Four bosons on Haldane's sphere at 2l = 6 with gate-screened repulsion

N = 4 bosons share the 7 orbitals of one Landau level on a sphere, a finite shell with l = 3. That is the value 2l = 2 N − 2 of Laughlin's ν = 1/2 state. With n_m the number of pairs of angular momentum 2l − m (m even), and Haldane's pseudopotentials V_m as coefficients,
H = 0.9209 n₀ + 0.3181 n₂ + 0.238 n₄ + 0.2157 n₆.
These are the rounded values for 1/r − 1/√(r² + 100) (in units of e²/εℓ) in the n = 0 Landau level, with r the chord in magnetic lengths ℓ and radius √3. There is no neutralizing background. Bound the ground-state energy E.

Bounds are rounded outwards (lower ones down, upper ones up), and the certificate's constant down. Gaps come from the printed numbers.

The 4 numbers n_m ≥ 0 sum to 6. Spread evenly over the pair states they give 3.4801, the mean energy of all 210 states. The occupations 1002001 of the L_z orbitals give E ≤ 2.5025. An unrestricted condensate (40 ms) gives E ≤ 2.9482. The best vector in 18 occupation states (5 ms) gives E ≤ 1.7766. Gaps to the best upper bound are given as shares of the 1.7035 gained below that mean.

Minimizing ⟨H⟩ over mean n_m, under conditions that every state obeys, bounds E from below. The rank-k density multipole has the square G_k = 4 + 2 Σ R_k(m) n_m ≥ 0, where the 6j symbol in R_k(m) = 7(−1)^m{3 3 6−m; 3 3 k} makes it a polynomial in x = (6 − m)(7 − m)/24 − 1: R₁ = x, R₂ = (24 x² + x − 8)/15.
With G₁ alone, the minimum 1.7712 has n₂ = 30/7 and n₄ = 12/7, where R₁ ≈ −0.167, −0.750 and G₁ = 0. Dually, with rounded multipliers, every V_m ≥ 0.3409 + 0.1373 R₁, and Σ R_k n_m ≥ −2, so E ≥ 6·0.3409 − 2·0.1373 ≥ 1.7708.
Each row gives the bound, and the multipole that its minimum violates most, both from unrounded n_m.
conditions | E ≥ | gap | worst multipole | time
G_k, k ≤ 1 | 1.7712 | 0.32% | all ≥ 0 | <1 ms
Onsager's choice, subtracting the potential's own multipole expansion, gives 1.2835 (gap 29%).

A rounded certificate for the full linear program subtracts
0.069 G₁
from H, leaving the constant −0.27600 and pair energies ≥ 0.34110. So E ≥ 6·0.34110 − 0.27600 ≥ 1.7706. The unrounded certificate, which isn't printed, proves the stronger 1.7712.

In all, 1.7712 ≤ E ≤ 1.7766, with the lower bound from the unrounded certificate.

The mean n_m at each optimum, and the structure factor from all the unrounded n_m (uncertified):
m | x | spread evenly | linear program | best trial
0 | 0.75 | 2.79 | 0 | 0.0003
2 | −0.17 | 1.93 | 4.29 | 4.47
4 | −0.75 | 1.07 | 1.71 | 1.10
6 | −1.00 | 0.21 | 0 | 0.43
G_k/4 for k = 1, …, 6, linear program: 0, 0.20, 1.50, 1.62, 1.91, 1.45.
Best trial: 0.00, 0.27, 1.25, 2.03, 1.59, 1.55.

Adding ⟨H⟩ ≤ 1.7766 and extremizing each quantity proves that every ground state has ⟨n₀⟩ ≤ 0.02, 4.25 ≤ ⟨n₂⟩ ≤ 4.48, 6.44 ≤ ⟨G₄⟩ ≤ 8.19 and G₁ ≤ 0.0775. As L(L + 1) = 12 G₁, its angular momentum is L = 0, out of a possible 12.